A two-dimensional donor near a hard hyperbolic hollow

Let r₁ and r₂ be the distances from z = −3 and z = 3 on the axis. An electron is kept to r₁ − r₂ > 4.8, with ψ = 0 on the boundary and H = −½∇² − 1/r₂, in effective atomic units. Enclose E, the lowest level that is odd in y, in the continuum (y, z) plane.

Bounds are rounded outwards (lower ones down, upper ones up), as are the least and greatest ratios before they are added. Gaps come from the printed numbers.

Removing the wall gives E ≥ −2/9.

With ξ, η = (r₁ ± r₂)/6 and ψ = y f(ξ)g(η), 2r₁r₂(H − ε)ψ/ψ = α(ξ) + β(η), where
  αf = (1 − ξ²)f″ − 3ξf′ − (18εξ² + 6ξ)f,
  βg = (η² − 1)g″ + 3ηg′ + (18εη² − 6η)g.
For positive f and g that vanish at the wall, min α + min β ≥ 0 proves E ≥ ε, and max α + max β ≤ 0 proves E ≤ ε, since (H − ε)ψ/ψ then has one sign (Barta). Write ε = −p²/18. Put t = (ξ − 1)/(ξ + 1) in f and η = 1 − 0.2t in g, with derivatives in t from now on. The form f = e^(−pξ)(ξ + 1)^σ u(t), with σ = 3/p − 1.5, keeps α bounded. When a quotient's numerator and denominator are expanded in t^j(1 − t)^(n − j), it is a weighted mean of the ratios of their coefficients.

At p = 0.64:
  αu = −(t − 2t² + t³)u″ − (1.5 + 1.815t − 5.875t²)u′ − (8.45165 + 11.75390625t)u,
  u = 1 + 5t + 3t² + t³,
  α = (−15.95165 − 78.08715625t − 64.13948125t² − 7.90836875t³ − 0.12890625t⁴)/(1 + 5t + 3t² + t³),
  with ratios −15.95165/1 ≈ −15.952, −141.89375625/9 ≈ −15.766, −394.11085/24 ≈ −16.421, −434.2554/26 ≈ −16.702, −166.2155625/10 ≈ −16.622.
  βg = −(10t − t²)g″ − (15 − 3t)g′ − (6.4096 − 1.36384t + 0.016384t²)g, and a finite β needs g″(1) = −(4/3)g′(1),
  g = (1 − t)(104 − 57t + 11t² − t³) = 104 − 161t + 68t² − 12t³ + t⁴,
  β = (1748.4016 − 960.81344t + 186.051584t² − 1.654272t³ − 1.544064t⁴ + 0.016384t⁵)/(104 − 57t + 11t² − t³),
  with ratios 1748.4016/104 ≈ 16.812, 7781.19456/463 ≈ 16.806, 13826.813824/823 ≈ 16.801, 12275.63584/730 ≈ 16.816, 5452.056384/323 ≈ 16.879, 970.457792/57 ≈ 17.026.
Since −16.71 + 16.80 > 0, E ≥ −0.022756.

At p = 0.633:
  44521αu = −(44521t − 89042t² + 44521t³)u″ − (66781.5 + 86667.828t − 266176.5t²)u′ − (381069.296031 + 539281.5t)u,
  u = 11 + 62t + 55t² + 8t³,
  α = (−8332215.256341 − 47175073.189922t − 41369926.361705t² − 6132943.740248t³ − 63024t⁴)/[44521(11 + 62t + 55t² + 8t³)],
  with ratios −8332215.256341/489731 ≈ −17.014, −80503934.215286/4719226 ≈ −17.059, −232888437.469517/13667947 ≈ −17.039, −263726877.058788/15493308 ≈ −17.022, −103073182.548216/6054856 ≈ −17.023.
  βg = −(10t − t²)g″ − (15 − 3t)g′ − (6.400689 − 1.3602756t + 0.01602756t²)g,
  g = (1 − t)(11 − 6t + t²) = 11 − 17t + 7t² − t³,
  β = (184.592421 − 92.6328344t + 0.26135424t² + 1.45644096t³ − 0.01602756t⁴)/(11 − 6t + t²),
  with ratios 184.592421/11 ≈ 16.781, 645.7368496/38 ≈ 16.993, 829.91737704/49 ≈ 16.937, 462.45033024/28 ≈ 16.516, 93.66135424/6 ≈ 15.610.
Since −17.01 + 17.00 < 0, E ≤ −0.022260.

Polynomials fitted to flatten α and β do better, and are checked exactly. Numerical solutions guide the fits and each ε. The ranges are taken at ε ≈ E, and gaps are relative to the free level's binding 2/9.
degree | range of α | range of β | lower | upper | relative gap | seconds
2 | 0.24 | 10 | −0.026 | −0.014 | 0.054 | 0.1
3 | 5.5e-4 | 0.44 | −0.02282 | −0.02229 | 0.0024 | 0.1
4 | 9.2e-7 | 0.012 | −0.022501 | −0.022486 | 6.8e-5 | 0.09
6 | 6.7e-10 | 1.6e-6 | −0.0224927216 | −0.0224927196 | 9.0e-9 | 0.1
α and β approach the separation constants −16.82 and 16.82 (uncertified).

Scaling the wall and both foci together:
nucleus's z | lower | upper
2.1 | −0.02051 | −0.02050
2.7 | −0.02178 | −0.02177
3 | −0.02250 | −0.02249
4.2 | −0.02622 | −0.02621